Ground-state bootstrap of coupled anharmonic modes

On the whole of ℝ², with ħ = 1, H = ½(p_x² + p_y²) + V and
  V = −0.5x² + x⁴ − 2y² + y⁴ + 0.1x − 0.5x²y² − 0.5x³y.
Bound the ground energy E₀ on both sides.

Bounds, including derived ones, are rounded outwards (lower ones down, upper ones up). Widths, growth factors and percentages come from the printed numbers, and keep two significant digits.

The partial derivatives of V are
  V_x = 4x³ − 1.5x²y − xy² − x + 0.1
  V_y = −0.5x³ − x²y + 4y³ − 4y
Stationarity, ⟨[H, O]⟩ = 0, gives
  O = xp_x: ⟨p_x²⟩ = 4⟨x⁴⟩ − 1.5⟨x³y⟩ − ⟨x²y²⟩ − ⟨x²⟩ + 0.1⟨x⟩
  O = yp_y: ⟨p_y²⟩ = −0.5⟨x³y⟩ − ⟨x²y²⟩ + 4⟨y⁴⟩ − 4⟨y²⟩
  O = p_x: 4⟨x³⟩ − 1.5⟨x²y⟩ − ⟨xy²⟩ − ⟨x⟩ + 0.1 = 0
  O = p_y: −0.5⟨x³⟩ − ⟨x²y⟩ + 4⟨y³⟩ − 4⟨y⟩ = 0
So E₀ = ⟨ε⟩, with ε = 3x⁴ − 1.5x³y − 1.5x²y² + 3y⁴ − x² − 4y² + 0.15x.

Every state has ⟨O†O⟩ ≥ 0, and the ground state also has ⟨O†[H, O]⟩ ≥ 0, as O cannot lower its energy. For O = ∂_x + W, with a polynomial W, these are ⟨P⟩ ≥ 0 and ⟨N⟩ ≥ 0, where
  P = xV_x + W² − W_x, N = ½V_xx − 2WV_x + 0.5|∇W|², and likewise in the other variables.

From below:
  O = ∂_x + 0.1 + 0.7x − 0.3y − 0.1x²: P₁ = 4.01x⁴ − 1.5x³y − x²y² − 0.14x³ + 0.06x²y − 0.53x² − 0.42xy + 0.09y² + 0.44x − 0.06y − 0.69
  O = ∂_y − 0.3x + 0.5y: P₂ = −0.5x³y − x²y² + 4y⁴ + 0.09x² − 0.3xy − 3.75y² − 0.5
  ε − 0.5P₁ − 0.5P₂ = 0.995x⁴ − 0.5x³y − 0.5x²y² + y⁴ + 0.07x³ − 0.03x²y − 0.78x² + 0.36xy − 2.17y² − 0.07x + 0.03y + 0.595
This equals −1.2 + vᵀGv, where the positive pivots of G's Gaussian elimination show that it is a sum of squares:
  v = (y², xy, x², y, x, 1), G = [1, 0, −0.289, 0, 0.0012, −1.09; 0, 0.078, −0.25, −0.0012, −0.0038, 0.188; −0.289, −0.25, 0.995, −0.0112, 0.035, −0.397; 0, −0.0012, −0.0112, 0.01, −0.008, 0.015; 0.0012, −0.0038, 0.035, −0.008, 0.014, −0.035; −1.09, 0.188, −0.397, 0.015, −0.035, 1.795], pivots ≈ 1.0, 0.078, 0.11, 0.0079, 0.0059, 0.044
Hence E₀ ≥ −1.2.

From above:
  O = ∂_x + 3x − 0.1y: N₃ = −24x⁴ + 9.8x³y + 5.7x²y² − 0.2xy³ + 12x² − 1.7xy − 0.5y² − 0.6x + 0.02y + 4.005
  O = ∂_y − 0.1x + 2.3y: N₄ = −0.1x⁴ + 2.1x³y + 4.6x²y² + 0.8xy³ − 18.4y⁴ − 0.5x² − 0.8xy + 24.4y² + 0.65
  −ε − 0.14N₃ − 0.17N₄ + 0.02V_x + 0.01V_y = 0.377x⁴ − 0.229x³y − 0.08x²y² − 0.108xy³ + 0.128y⁴ + 0.075x³ − 0.04x²y − 0.02xy² + 0.04y³ − 0.595x² + 0.374xy − 0.078y² − 0.086x − 0.0428y − 0.6692
This equals −1.06 + vᵀGv:
  v = (y², xy, x², y, x, 1), G = [0.128, −0.054, −0.0901, 0.02, 0.004, −0.0433; −0.054, 0.1002, −0.1145, −0.014, −0.0203, 0.182; −0.0901, −0.1145, 0.377, 0.0003, 0.0375, −0.302; 0.02, −0.014, 0.0003, 0.0086, 0.005, −0.0214; 0.004, −0.0203, 0.0375, 0.005, 0.009, −0.043; −0.0433, 0.182, −0.302, −0.0214, −0.043, 0.3908], pivots ≈ 0.13, 0.077, 0.013, 0.0042, 0.0023, 0.022
Hence E₀ ≤ 1.06.

Give weight 1 to x and y and weight 2 to each momentum. Both conditions, for all O up to a total weight, and stationarity, for products of two such O, form a semidefinite program in the moments. Its least and greatest ⟨H⟩ bound E₀, and its duals are checked exactly. The width between the bounds is relative to the zero-point energy, E₀ − min V ≈ 1.97.

constraints | free moments | lower | upper | width | seconds
⟨V⟩ with position moments only | 14 | −1.7377 | none | — | 0.02
weight 2, without ⟨O†[H, O]⟩ ≥ 0 | 11 | −1.13 | none | — | 0.02
weight 2 (8 operators) | 17 | −1.13 | 0.91 | 1.0 | 0.04
weight 3 (16 operators) | 35 | 0.173 | 0.57 | 0.20 | 0.07
weight 4 (30 operators) | 52 | 0.2356 | 0.36 | 0.063 | 0.3
weight 5 (50 operators) | 85 | 0.236838 | 0.2399 | 0.0016 | 2
weight 6 (80 operators) | 115 | 0.23686187 | 0.236885 | 1.2×10⁻⁵ | 10
weight 7 (120 operators) | 167 | 0.23686240 | 0.23686255 | 7.6×10⁻⁸ | 57

Trial states give E₀ ≤ 0.278 (Hartree product) and E₀ ≤ 0.23686242 (44 oscillator states a variable). The bootstrap's upper bound passes the first at weight 5.

With constraints left out at weight 5, each bound's distance from the opposite end of the best interval, [0.23686240, 0.23686242], grows by the factor in brackets:

restriction | lower | upper
no product of two momenta | 0.2355 (×56) | 0.36 (×41)
no O above weight 2 mixes variables | 0.226 (×440) | 0.38 (×47)
⟨O†O⟩ only without momenta | 0.2279 (×370) | 0.279 (×14)
⟨O†[H, O]⟩ ≥ 0 only to weight 4, stationarity kept | 0.2356 (×52) | 0.36 (×41)
⟨O†O⟩ only to weight 4 | 0.23670 (×6.7) | 0.268 (×10)

The same constraints bound other means. The further columns are uncertified.

mean of | certified at weight 5 | a loose optimum at weight 2, without ⟨O†[H, O]⟩ ≥ 0 | Hartree product state
x | [−0.0767, −0.0741] | −0.015 | −0.065
y | [−0.0691, −0.0603] | −0.0035 | −0.052
x² | [0.40915, 0.40969] | 0.94 | 0.36
y² | [0.6748, 0.6761] | 1.36 | 0.64
xy | [0.1436, 0.1448] | 0.59 | 0.0033
x⁴ | [0.42855, 0.42953] | 0.95 | 0.34
p_x² | [0.72246, 0.72280] | 0.36 | 0.74

The variance of x is at least 0.403, so the dipole sum rule makes its polarizability at least 4 × 0.403² ≥ 0.649. A Gaussian with variances 0.32 and 0.46, centred at (−0.05, −0.02), gives E₀ ≤ 0.449, above the best upper bound by 11% of the zero-point energy. The harmonic approximation min V + ½Σω, with min V ≈ −1.738 and ω ≈ 2.13, 3.73, gives 1.192, which is provably too high.